A ferromagnet with one antiferromagnetic bond on a graph of seven sites and ten bonds

For spins ½, Dᵢⱼ = 1/4 − Sᵢ·Sⱼ projects a pair on its singlet. Up to which K is the polarized state, of energy 0, a ground state?
  (a) H = D₁₂ + D₁₃ + D₂₄ + D₃₄ + D₃₅ + D₄₅ + D₄₆ + D₅₇ + D₆₇ − K·D₂₃
  (b) H = D₁₂ + D₂₃ + D₂₄ + D₃₄ + D₃₅ + D₄₅ + 2D₄₆ + D₅₇ + D₆₇ − K·D₁₃
  (c) H = 4D₁₂ + 4D₁₃ + 3D₂₃ + 4D₂₄ + D₃₅ + 4D₄₅ + 3D₄₆ + 3D₅₇ + 3D₆₇ − K·D₃₄
  (d) H = D₁₂ + 3D₁₃ + 3D₂₃ + D₂₄ + 3D₃₄ + 3D₃₅ + 3D₄₅ + 3D₄₆ + 3D₆₇ − K·D₅₇

Bounds are rounded outwards (lower ones down, upper ones up).

(a) By the octopus inequality of Caputo, Liggett and Richthammer, a star of positive couplings obeys Σᵢ JᵢDₖᵢ ≥ Σ JᵢJⱼDᵢⱼ/ΣJ, summed over the pairs of its ends, just as a star of conductances equals a mesh. Remove sites 1, 6, 7, 5 and 4 in turn:
  D₁₂ + D₁₃ ≥ (1/2)D₂₃
  D₄₆ + D₆₇ ≥ (1/2)D₄₇
  (1/2)D₄₇ + D₅₇ ≥ (1/3)D₄₅, making (4/3)D₄₅
  D₃₅ + (4/3)D₄₅ ≥ (4/7)D₃₄, making (11/7)D₃₄
  D₂₄ + (11/7)D₃₄ ≥ (11/18)D₂₃, making (10/9)D₂₃
So H ≥ (10/9 − K)D₂₃, whatever the number of flipped spins.

One flipped spin with amplitudes cᵢ has 2⟨ψ|Dᵢⱼ|ψ⟩ = (cᵢ − cⱼ)². Take the network's voltages, in reverse order: c₂ = 18, c₃ = 0,
  c₄ = (7c₂ + 11c₃)/18 = 7
  c₅ = (3c₃ + 4c₄)/7 = 4
  c₇ = (2c₅ + c₄)/3 = 5
  c₆ = (c₄ + c₇)/2 = 6
  c₁ = (c₂ + c₃)/2 = 9
Then 2⟨ψ|H|ψ⟩ = 9² + 9² + 11² + 7² + 4² + 3² + 1² + 1² + 1² − 18²K = 360 − 324K. The threshold is exactly K = 10/9 ≈ 1.1111.

Subtracting the mean of c leaves this unchanged, and makes the squared norm 531 − 49²/7 = 188. At K = 2, then, the ground-state energy is at least 10/9 − 2 = −8/9 ≥ −0.8889 and at most (360 − 648)/(2·188) = −36/47 ≤ −0.7659. Numerically (uncertified) it is −0.829.

(b) Remove sites 6, 7, 5, 4 and 2 in turn:
  2D₄₆ + D₆₇ ≥ (2/3)D₄₇
  (2/3)D₄₇ + D₅₇ ≥ (2/5)D₄₅, making (7/5)D₄₅
  D₃₅ + (7/5)D₄₅ ≥ (7/12)D₃₄, making (19/12)D₃₄
  D₂₄ + (19/12)D₃₄ ≥ (19/31)D₂₃, making (50/31)D₂₃
  D₁₂ + (50/31)D₂₃ ≥ (50/81)D₁₃
So H ≥ (50/81 − K)D₁₃.

The voltages are c₁ = 81, c₃ = 0,
  c₂ = (31c₁ + 50c₃)/81 = 31
  c₄ = (12c₂ + 19c₃)/31 = 12
  c₅ = (5c₃ + 7c₄)/12 = 7
  c₇ = (3c₅ + 2c₄)/5 = 9
  c₆ = (2c₄ + c₇)/3 = 11
Then 2⟨ψ|H|ψ⟩ = 50² + 31² + 19² + 12² + 7² + 5² + 2·1² + 2² + 2² − 81²K = 4050 − 6561K. The threshold is exactly K = 50/81 ≈ 0.6173.

The squared norm becomes 7917 − 151²/7 = 32618/7. At K = 1, then, the ground-state energy is at least 50/81 − 1 = −31/81 ≥ −0.3828 and at most (4050 − 6561)/(2·(32618/7)) ≤ −0.2694. Numerically it is −0.294.

(c) Remove sites 1, 2, 6, 7 and 5 in turn:
  4D₁₂ + 4D₁₃ ≥ 2D₂₃, making 5D₂₃
  5D₂₃ + 4D₂₄ ≥ (20/9)D₃₄
  3D₄₆ + 3D₆₇ ≥ (3/2)D₄₇
  (3/2)D₄₇ + 3D₅₇ ≥ D₄₅, making 5D₄₅
  D₃₅ + 5D₄₅ ≥ (5/6)D₃₄, making (55/18)D₃₄
So H ≥ (55/18 − K)D₃₄.

The voltages are c₃ = 18, c₄ = 0,
  c₅ = (c₃ + 5c₄)/6 = 3
  c₇ = (2c₅ + c₄)/3 = 2
  c₆ = (c₄ + c₇)/2 = 1
  c₂ = (5c₃ + 4c₄)/9 = 10
  c₁ = (c₂ + c₃)/2 = 14
Then 2⟨ψ|H|ψ⟩ = 4·4² + 4·4² + 3·8² + 4·10² + 15² + 4·3² + 3·1² + 3·1² + 3·1² − 18²K = 990 − 324K. The threshold is exactly K = 55/18 ≈ 3.0556.

The squared norm becomes 634 − 48²/7 = 2134/7. At K = 4, then, the ground-state energy is at least 55/18 − 4 = −17/18 ≥ −0.9445 and at most (990 − 1296)/(2·(2134/7)) = −1071/2134 ≤ −0.5018. Numerically it is −0.571.

(d) Remove sites 1, 2, 3, 4 and 6 in turn:
  D₁₂ + 3D₁₃ ≥ (3/4)D₂₃, making (15/4)D₂₃
  (15/4)D₂₃ + D₂₄ ≥ (15/19)D₃₄, making (72/19)D₃₄
  (72/19)D₃₄ + 3D₃₅ ≥ (72/43)D₄₅, making (201/43)D₄₅
  (201/43)D₄₅ + 3D₄₆ ≥ (201/110)D₅₆
  (201/110)D₅₆ + 3D₆₇ ≥ (67/59)D₅₇
So H ≥ (67/59 − K)D₅₇.

The voltages are c₅ = 177, c₇ = 0,
  c₆ = (110c₇ + 67c₅)/177 = 67
  c₄ = (67c₅ + 43c₆)/110 = 134
  c₃ = (24c₄ + 19c₅)/43 = 153
  c₂ = (15c₃ + 4c₄)/19 = 149
  c₁ = (c₂ + 3c₃)/4 = 152
Then 2⟨ψ|H|ψ⟩ = 3² + 3·1² + 3·4² + 15² + 3·19² + 3·24² + 3·43² + 3·67² + 3·67² − 177²K = 35577 − 31329K. The threshold is exactly K = 67/59 ≈ 1.1356.

The squared norm becomes 122488 − 832²/7 = 165192/7. At K = 2, then, the ground-state energy is at least 67/59 − 2 = −51/59 ≥ −0.8645 and at most (35577 − 62658)/(2·(165192/7)) ≤ −0.5737. Numerically it is −0.633.